One electron on the bare nuclei of C₃H₅F (SMILES C/C=C\F)

The 9 nuclei of C₃H₅F are fixed by this idealized Z-matrix, in bohr and degrees:
C1
C2 C1 2.8
C3 C2 2.5 C1 124
F4 C3 2.55 C2 122 C1 0
H5 C1 2.05 C2 110 C3 120
H6 C1 2.05 C2 112 C3 0
H7 C1 2.05 C2 110 C3 −120
H8 C2 2.05 C1 117 H5 −60
H9 C3 2.05 C2 127 C1 180
One nonrelativistic electron in ℝ³ has H = −½Δ − Σ Zᵢ/rᵢ in atomic units. We enclose the deepest levels of this ion, C₃H₅F³¹⁺.

Bounds are rounded outwards (lower ones down, upper ones up). Percentages come from the printed numbers.

Near a nucleus Z, the other 8 attract by Φ + U₁ + U₂ + …, where the multipole Uₗ has the angular mean square (Mₗrˡ)²/(2l+1), so M₁ is the field. Its 1s level should be near e = −Z²/2 − Φ. Distances are shown rounded, but all sums use them unrounded.
C1: Φ = 6/2.8 + 6/4.68 + 9/5.42 + 3×1/2.05 + 1/4.15 + 1/6.61 ≈ 6.940, so e ≈ −24.940. The fields, 0.77 from C2, 0.31 from F4, 0.27 from C3, 0.24 from H5 and 4 more, combine to M₁ = 1.07; M₂ = 0.235 and M₃ = 0.208.
C2: Φ = 6/2.8 + 6/2.5 + 9/4.42 + 2×1/3.996 + 1/4.04 + 1/2.05 + 1/4.08 ≈ 8.061, so e ≈ −26.061. The fields, 0.96 from C3, 0.77 from C1, 0.46 from F4, 0.24 from H8 and 4 more, combine to M₁ = 1.09; M₂ = 0.527 and M₃ = 0.257.
C3: Φ = 6/4.68 + 6/2.5 + 9/2.55 + 2×1/6.000 + 1/4.97 + 1/3.93 + 1/2.05 ≈ 8.488, so e ≈ −26.488. The fields, 1.4 from F4, 0.96 from C2, 0.27 from C1, 0.24 from H9 and 4 more, combine to M₁ = 1.23; M₂ = 0.647 and M₃ = 0.342.
F4: Φ = 6/5.42 + 6/4.42 + 6/2.55 + 2×1/6.82 + 1/4.66 + 1/6.25 + 1/3.80 ≈ 5.749, so e ≈ −46.249. The fields, 0.92 from C3, 0.31 from C2, 0.20 from C1, 0.069 from H9 and 4 more, combine to M₁ = 1.46; M₂ = 0.422 and M₃ = 0.147.

Cutting space into disjoint balls and their exterior, with Neumann conditions, lowers every level. For a nucleus alone in a ball of radius d, the slopes of hydrogen's regular s and p solutions at Zd give floors, in units of Z²: F (d = 1.2) has its first two levels above −0.501×81 and −0.136×81; C (d = 0.9) has its first two levels above −0.504×36 and −0.183×36; H (d = 0.6) has no level under −2.557. In F4's ball the others attract by at most Σ Z/(distance − 1.2) ≈ 6/4.22 + 6/3.22 + 6/1.35 + 2×1/5.62 + 1/3.46 + 1/5.05 + 1/2.60, which rounds up to 9.0. The exterior's potential is harmonic, so it is lowest on some ball's surface. For each ball, here are that attraction, the floors under its first two levels, and the floor under the potential on its surface.
ball | others | first | second | surface
C1 | 9.9 | −28.1 | −16.5 | −16.6
C2 | 11.7 | −29.9 | −18.3 | −18.4
C3 | 12.7 | −30.9 | −19.3 | −19.4
F4 | 9.0 | −49.6 | −20.1 | −16.5
H6 (the worst H) | 10.6 | −13.2 | – | −12.3
So at most 4 levels lie under ρ = −20.1, set by F4's second level, and the ground energy is at least −49.6, against −512 for the united atom.

With that count, Temple's lower bound lies about σ²/(−20.1 − e) under the energy of a trial function with variance σ². A plain 1s has σ² ≈ M₁²/Z² + 9M₂²/2Z⁴ + 45M₃²/Z⁶. The factor 1 + Σ Uₗ(1/(lZ²) + r/((l+1)Z)), over l ≤ L, cancels those multipoles and gains about 9M₁²/4Z⁴ + 15M₂²/2Z⁶ + 525M₃²/8Z⁸.
C1: σ² ≈ 1.07²/36 + 0.235²/288 + 0.208²/1037 ≈ 0.032, and with every remainder bounded it is at most 0.033, costing 0.033/4.84 = 0.0068. Polarizing gains 0.0020 + 8.9×10⁻⁶ + 1.7×10⁻⁶, and leaves σ² ≤ 0.00042, 0.00011, 5.1×10⁻⁵ for L = 1, 2, 3.
C2: σ² ≈ 1.09²/36 + 0.527²/288 + 0.257²/1037 ≈ 0.034, and with every remainder bounded it is at most 0.035, costing 0.035/5.96 = 0.0059. Polarizing gains 0.0021 + 4.5×10⁻⁵ + 2.6×10⁻⁶, and leaves σ² ≤ 0.0013, 0.00014, 5.2×10⁻⁵ for L = 1, 2, 3.
C3: σ² ≈ 1.23²/36 + 0.647²/288 + 0.342²/1037 ≈ 0.044, and with every remainder bounded it is at most 0.045, costing 0.045/6.39 = 0.0070. Polarizing gains 0.0026 + 6.7×10⁻⁵ + 4.6×10⁻⁶, and leaves σ² ≤ 0.0018, 0.00025, 8.6×10⁻⁵ for L = 1, 2, 3.
F4: σ² ≈ 1.46²/81 + 0.422²/1458 + 0.147²/11810 ≈ 0.026, and with every remainder bounded it is at most 0.027, costing 0.027/26.1 = 0.0010. Polarizing gains 0.00073 + 2.5×10⁻⁶ + 3.3×10⁻⁸, and leaves σ² ≤ 0.00016, 6.6×10⁻⁶, 4.2×10⁻⁶ for L = 1, 2, 3.

Lehmann's method treats the 4 functions together: if (H−λ)(H−ρ) is negative on the span of m of them, m levels lie between λ and ρ. Terms between sites are bounded by Cauchy–Schwarz. This and Ritz's upper bounds take 0.4 s of interval arithmetic. The table has each level's enclosure without polarization, its widths before rounding as L grows, and the best enclosure.
level | near | L=0 | widths at L=1, 2, 3 | best | width/Φ
1 | F4 | [−46.2505, −46.2494] | 6×10⁻⁶, 2×10⁻⁷, 1×10⁻⁷ | [−46.2502175, −46.2502172] | 5×10⁻⁶%
2 | C3 | [−26.4950, −26.4880] | 0.0003, 4×10⁻⁵, 2×10⁻⁵ | [−26.49074, −26.49071] | 0.0004%
3 | C2 | [−26.0673, −26.0614] | 0.0002, 3×10⁻⁵, 1×10⁻⁵ | [−26.06356, −26.06354] | 0.0002%
4 | C1 | [−24.9472, −24.9404] | 8×10⁻⁵, 2×10⁻⁵, 1×10⁻⁵ | [−24.94250, −24.94248] | 0.0003%

The C levels spread over at least 1.54, from C3 up to C1. To more digits C3's e is in [−26.4880173, −26.4880172], so level 2 lies between 0.00269 and 0.00273 below it. The balls' −49.6 was 7.2% too low.